Ground-state bootstrap of a chain of double wells

On the whole of ℝ³, with ħ = 1, H = 0.5p_x² + p_y² + 0.5p_z² + V and
  V = −0.5(x² + y² + z²) + 0.5(x⁴ + y⁴ + z⁴) + (x²y² + y²z²) + 0.1(x + y + z).
Bound the ground energy E₀ on both sides.

Bounds, including derived ones, are rounded outwards (lower ones down, upper ones up). Widths, growth factors and percentages come from the printed numbers, and keep two significant digits.

Expanded, V = 0.5x⁴ + x²y² + 0.5y⁴ + y²z² + 0.5z⁴ − 0.5x² − 0.5y² − 0.5z² + 0.1x + 0.1y + 0.1z. The ground state is invariant under (x, z) → (z, x). The partial derivatives of V are
  V_x = 2x³ + 2xy² − x + 0.1
  V_y = 2x²y + 2y³ + 2yz² − y + 0.1
  V_z = 2y²z + 2z³ − z + 0.1
Stationarity, ⟨[H, O]⟩ = 0, gives
  O = xp_x: ⟨p_x²⟩ = 2⟨x⁴⟩ + 2⟨x²y²⟩ − ⟨x²⟩ + 0.1⟨x⟩
  O = yp_y: ⟨p_y²⟩ = ⟨x²y²⟩ + ⟨y⁴⟩ + ⟨y²z²⟩ − 0.5⟨y²⟩ + 0.05⟨y⟩
  O = p_x: 2⟨x³⟩ + 2⟨xy²⟩ − ⟨x⟩ + 0.1 = 0
  O = p_y: 2⟨x²y⟩ + 2⟨y³⟩ + 2⟨yz²⟩ − ⟨y⟩ + 0.1 = 0
  O = 2xp_y − yp_x: 2⟨x³y⟩ + 2⟨xy³⟩ + 4⟨xyz²⟩ − ⟨xy⟩ + 0.2⟨x⟩ − 0.1⟨y⟩ = 0
So E₀ = ⟨ε⟩, with ε = 1.5x⁴ + 3x²y² + 1.5y⁴ + 3y²z² + 1.5z⁴ − x² − y² − z² + 0.15x + 0.15y + 0.15z.

Every state has ⟨O†O⟩ ≥ 0, and the ground state also has ⟨O†[H, O]⟩ ≥ 0, as O cannot lower its energy. For O = ∂_x + W, with a polynomial W, these are ⟨P⟩ ≥ 0 and ⟨N⟩ ≥ 0, where
  P = xV_x + W² − W_x, N = ½V_xx − 2WV_x + 0.5W_x² + W_y² + 0.5W_z², and likewise in the other variables, with their own ⟨p²⟩ from above as the first term of P.

From below:
  O = ∂_x + 0.1 + 0.9x − 0.1x²: P₁ = 2.01x⁴ + 2x²y² − 0.18x³ − 0.21x² + 0.48x − 0.89
  O = ∂_y + 0.1 + 0.9y: P₂ = x²y² + y⁴ + y²z² + 0.31y² + 0.23y − 0.89
  O = ∂_z + 0.1 + 0.9z − 0.1z²: P₃ = 2y²z² + 2.01z⁴ − 0.18z³ − 0.21z² + 0.48z − 0.89
  ε − 0.5P₁ − P₂ − 0.5P₃ = 0.495x⁴ + x²y² + 0.5y⁴ + y²z² + 0.495z⁴ + 0.09x³ + 0.09z³ − 0.895x² − 1.31y² − 0.895z² − 0.09x − 0.08y − 0.09z + 1.78
This is 0.8 plus a sum of squares, whose exact Gram matrix has size 9.
Hence E₀ ≥ 0.8.

From above:
  O = ∂_x + 2.2x: N₄ = −8.8x⁴ − 8.8x²y² + 7.4x² + y² − 0.44x + 1.92
  O = ∂_y + 1.7y: N₅ = −6.8x²y² − 6.8y⁴ − 6.8y²z² + x² + 6.4y² + z² − 0.34y + 2.39
  O = ∂_z + 2.2z: N₆ = −8.8y²z² − 8.8z⁴ + y² + 7.4z² − 0.44z + 1.92
  −ε − 0.21N₄ − 0.27N₅ − 0.21N₆ + 0.04V_x + 0.02V_y + 0.04V_z = 0.348x⁴ + 0.684x²y² + 0.336y⁴ + 0.684y²z² + 0.348z⁴ + 0.08x³ + 0.04x²y + 0.08xy² + 0.04y³ + 0.08y²z + 0.04yz² + 0.08z³ − 0.824x² − 1.148y² − 0.824z² − 0.0976x − 0.0782y − 0.0976z − 1.4417
This is −2.47 plus a sum of squares, whose exact Gram matrix has size 9.
Hence E₀ ≤ 2.47.

Give weight 1 to x, y and z and weight 2 to each momentum. Both conditions, for all O up to a total weight, and stationarity, for products of two such O, form a semidefinite program in the moments. Its least and greatest ⟨H⟩ bound E₀, and its duals are checked exactly. The width between the bounds is relative to the zero-point energy, E₀ − min V ≈ 2.01.

constraints | free moments | lower | upper | width | seconds
⟨V⟩ with position moments only | 21 | −0.4001 | none | — | 0.03
weight 2, without ⟨O†[H, O]⟩ ≥ 0 | 18 | 0.96 | none | — | 0.04
weight 2 (13 operators) | 28 | 0.96 | 2.43 | 0.73 | 0.06
weight 3 (32 operators) | 76 | 1.6068 | 1.714 | 0.053 | 0.5
weight 4 (71 operators) | 147 | 1.614763 | 1.6166 | 9.1×10⁻⁴ | 5
weight 5 (140 operators) | 295 | 1.61481912 | 1.6148228 | 1.8×10⁻⁶ | 67

Trial states give E₀ ≤ 1.631 (Hartree product) and E₀ ≤ 1.61481929 (24 oscillator states a variable). The bootstrap's upper bound passes the first at weight 4.

With constraints left out at weight 3, each bound's distance from the opposite end of the best interval, [1.61481912, 1.61481929], grows by the factor in brackets:

restriction | lower | upper
no O above weight 2 mixes variables | 1.45 (×21) | 1.96 (×3.5)
no O above weight 2 mixes three variables | 1.6068 (×1.0) | 1.714 (×1.0)
⟨O†O⟩ only without momenta | 0.11 (×190) | 2.33 (×7.2)
⟨O†O⟩ only to weight 2 | 0.96 (×82) | 2.43 (×8.2)
no O of weight 3 acts on x or z | 1.13 (×60) | 2.33 (×7.2)

The same constraints bound other means. The further columns are uncertified.

mean of | certified at weight 3 | a loose optimum at weight 2, without ⟨O†[H, O]⟩ ≥ 0 | Hartree product state
x | [−0.089, −0.031] | −0.030 | −0.056
y | [−0.068, −0.011] | −0.022 | −0.036
x² | [0.356, 0.396] | 0.54 | 0.37
y² | [0.409, 0.452] | 0.55 | 0.43
xy | [−0.012, 0.016] | 0.00018 | 0.0020
xz | [−0.021, 0.028] | 0.00090 | 0.0031
x⁴ | [0.374, 0.417] | 0.50 | 0.38
p_x² | [0.679, 0.730] | 0.46 | 0.69

The covariance of x and y is in [−0.019, 0.016], which leaves its sign open. The variance of y is at least 0.404, so the dipole sum rule makes its polarizability at least 2 × 0.404² ≥ 0.326. A Gaussian with variances 0.36, 0.41 and 0.36, centred at (−0.05, −0.03, −0.05), gives E₀ ≤ 1.6687, above the best upper bound by 2.7% of the zero-point energy.